The best shape of cluster for the spinless t–V model on the martini lattice at n = 5/8

Spinless fermions move on an infinite two-dimensional lattice with sites A, B, C and D in each cell. Each cell's bonds, with the far end's cell offset in brackets, are of two types:
  α (spokes): A–B, C–A(1,0), D–A(0,1)
  β (triangles): B–C, B–D, C–D
Each site has three bonds.

  H = Σ_bonds [−t T_ij + V n_i n_j],

with T_ij = c†_i c_j + h.c. and n_i = c†_i c_i. Here t = 1 and V = 4. There are n = 5/8 fermions per site, or 5/2 per cell, and e is the ground-state energy per site.

Which of these clusters of eight sites gives the highest lower bound on e? Sites are named by position, so B10 is site B of cell (1,0).
  (a) C01 C02 D10 A11 B11 D11 A12 B12
  (b) C01 D01 A02 B02 D10 A11 B11 D11
  (c) A01 B01 C01 A10 B10 D10 A11 B11
  (d) A00 B00 C00 D00 A01 B01 C01 A10
  (e) B01 C01 D01 A02 B02 D10 A11 B11
  (f) B00 C00 D00 A01 B01 C01 A10 B10
  (g) B01 C01 D01 B10 D10 A11 B11 D11
  (h) A01 B01 C01 D01 B10 C10 D10 A11
  (i) B01 C01 D01 B10 C10 D10 A11 B11

Bounds are rounded outwards (lower ones down, upper ones up). Gaps come from the printed numbers.

Averaging a ground state over the lattice's symmetries keeps its energy and gives equivalent terms equal means. The equivalent sites are B ~ C ~ D. So if a cluster operator h has the same total coefficient, for each type of term, as one cell of H − μ Σ n_i, then 4e − 2.5μ = ⟨h⟩, which is at least the lowest level λ of h over all sectors of particle number. Each bound has its own best μ, and a cluster's means refer to a mixture of the lowest states of h with the right density. A cell has three α bonds and three β bonds, so with the sites numbered as listed, equal weights are:
cluster | bonds | shape | weight of a bond (α, β) | of a site (A, B)
(a) | α 14 27 34 45 67 78, β 56 | tree | 1/2, 3 | 1/2, 1/2
(b) | α 16 23 34 56 67, β 12 78 | tree | 3/5, 3/2 | 1/2, 1/2
(c) | α 12 37 45 67 78, β 23 56 | tree | 3/5, 3/2 | 1/3, 3/5
(d) | α 12 38 45 56, β 23 24 34 67 | triangle, five dangling sites | 3/4, 3/4 | 1/3, 3/5
(e) | α 27 34 45 67 78, β 12 13 23 | triangle, five dangling sites | 3/5, 1 | 1/2, 1/2
(f) | α 27 34 45 78, β 12 13 23 56 | triangle, five dangling sites | 3/4, 3/4 | 1/2, 1/2
(g) | α 26 56 67, β 12 13 23 45 78 | triangle, five dangling sites | 1, 3/5 | 1, 3/7
(h) | α 12 38 78, β 23 24 34 56 57 67 | two triangles, one dangling site | 1, 1/2 | 1/2, 1/2
(i) | α 27 67 78, β 12 13 23 45 46 56 | two triangles, one dangling site | 1, 1/2 | 1, 3/7

Upper bounds come from trial states. Uncorrelated sites, filled at random, have energy 2.34375. A Hartree–Fock state in a doubled cell (densities that differ by up to 0.82 on equivalent sites) gives e ≤ 1.1971. Separate strips holding 17/18 of the bonds, in matrix-product states of bond dimension 120, give e ≤ 1.1941. A gap is the distance from a lower bound to 1.1941, relative to the energy 2.34375 − 1.1941 ≈ 1.1497 gained over the uncorrelated sites.

Each bound is at its best μ. N lists the particle numbers in one optimal mixture, with uncertified probabilities.
cluster | equal weights | optimized weights | gap | N | seconds
(a) | −0.8404 | 0.6597 | 46% | 3 (0.17), 5 (0.49), 6 (0.34) | 0.2
(b) | −0.0322 | 0.6661 | 46% | 5 | 0.2
(c) | −0.3174 | 0.6702 | 46% | 5 (0.61), 6 (0.39) | 0.1
(d) | 0.4358 | 1.0036 | 17% | 4 (0.19), 5 (0.81) | 0.2
(e) | 0.1262 | 1.0630 | 11% | 4 (0.23), 5 (0.54), 6 (0.23) | 0.2
(f) | 0.3475 | 1.0140 | 16% | 4 (0.06), 5 (0.88), 6 (0.06) | 0.2
(g) | 0.0380 | 1.0506 | 12% | 5 (0.88), 6 (0.12) | 0.1
(h) | 0.1913 | 1.0091 | 16% | 4 (0.07), 5 (0.86), 6 (0.07) | 0.2
(i) | 0.4954 | 1.0635 | 11% | 4 (0.03), 5 (0.80), 6 (0.17) | 0.1

Cluster (i) is best either way. Reweighting helps (a) most, by 1.5001.

The weights of (a), at μ = 10.94, round to
  h = −0.47(T_14 + T_27 + T_34 + T_78)/4 − 2.53(T_45 + T_67)/2 − 3 T_56 + 5.06(n_1 n_4 + n_2 n_7 + n_3 n_4 + n_7 n_8)/4 + 6.94(n_4 n_5 + n_6 n_7)/2 + 12 n_5 n_6 − 10.94(n_4 + n_7)/2 − 4.87(n_1 + n_2 + n_3 + n_8)/4 − 27.95(n_5 + n_6)/2.
With 0, 1, 2, … fermions the lowest levels are about 0.00, −17.11, −21.83, −24.708, −24.708, −24.711, −24.713, −24.62, −19.76. The proved minimum gives e ≥ [−24.7127 + 10.94 × 2.5]/4 ≥ 0.6593. A separate certificate, not shown, has less rounded coefficients, and its own minimum over all particle numbers gives 0.6597.

For (i), at μ = 10.43, h is the sum over rows of the coefficient times the average of the operators.
operators | equal share | mean at equal shares (uncertified) | optimized coefficient, rounded
T_ij on α bonds, total −3:
  T_27, T_67 | 2/3 | 0.24 | −2.33
  T_78 | 1/3 | 0.51 | −0.67
T_ij on β bonds, total −3:
  T_12, T_23, T_46, T_56 | 2/3 | 0.23 | −2.43
  T_13, T_45 | 1/3 | 0.15 | −0.57
n_i n_j on α bonds, total 12:
  n_2 n_7, n_6 n_7 | 2/3 | 0.02 | 8.62
  n_7 n_8 | 1/3 | 0.001 | 3.38
n_i n_j on β bonds, total 12:
  n_1 n_2, n_2 n_3, n_4 n_6, n_5 n_6 | 2/3 | 0.03 | 11.37
  n_1 n_3, n_4 n_5 | 1/3 | 0.80 | 0.63
n_i on B, C and D, total −31.29:
  n_1, n_3, n_4, n_5 | 4/7 | 0.90 | −10.51
  n_2, n_6 | 2/7 | 0.05 | −17.71
  n_8 | 1/7 | 0.08 | −3.07
The terms that leave no choice add −10.43 n_7.
The levels are about 0.00, −11.53, −18.73, −21.71, −21.823, −21.825, −21.813, −20.93, −17.72. The proved minimum gives e ≥ [−21.8255 + 10.43 × 2.5]/4 ≥ 1.0623. A separate certificate with less rounded coefficients gives 1.0635. Equal weights let ⟨n_1⟩ exceed ⟨n_2⟩ by 0.85, and the optimum brings both to about 0.66.

The gap 0.1306 of (i) splits among the terms of H by the difference of their uncertified means:
term | coefficient per site | mean in the bound | in the best trial state | part of the gap
T_ij on α bonds | −0.75 | 0.404 | 0.359 | 0.034
T_ij on β bonds | −0.75 | 0.314 | 0.265 | 0.037
n_i n_j on α bonds | 3 | 0.198 | 0.211 | 0.039
n_i n_j on β bonds | 3 | 0.336 | 0.343 | 0.021

Two shapes can share H, each adding its own λ. Pairing (i) with (d) gives 1.0648 and with (e) 1.0646, and pairing it with (a), (b), (c), (f), (g) or (h) gains nothing at this precision.

Result: 1.0648 ≤ e ≤ 1.1941, a gap of 11%. The lower bound comes from pairing (i) with (d), by a separate certificate that is not shown.

With V tripled, the optimized bounds become (a) 3.6950, (b) 3.7016, (c) 3.7044, (d) 4.1489, (e) 4.1673, (f) 4.1386, (g) 4.1414, (h) 4.1389 and (i) 4.1529, so now (e) is best.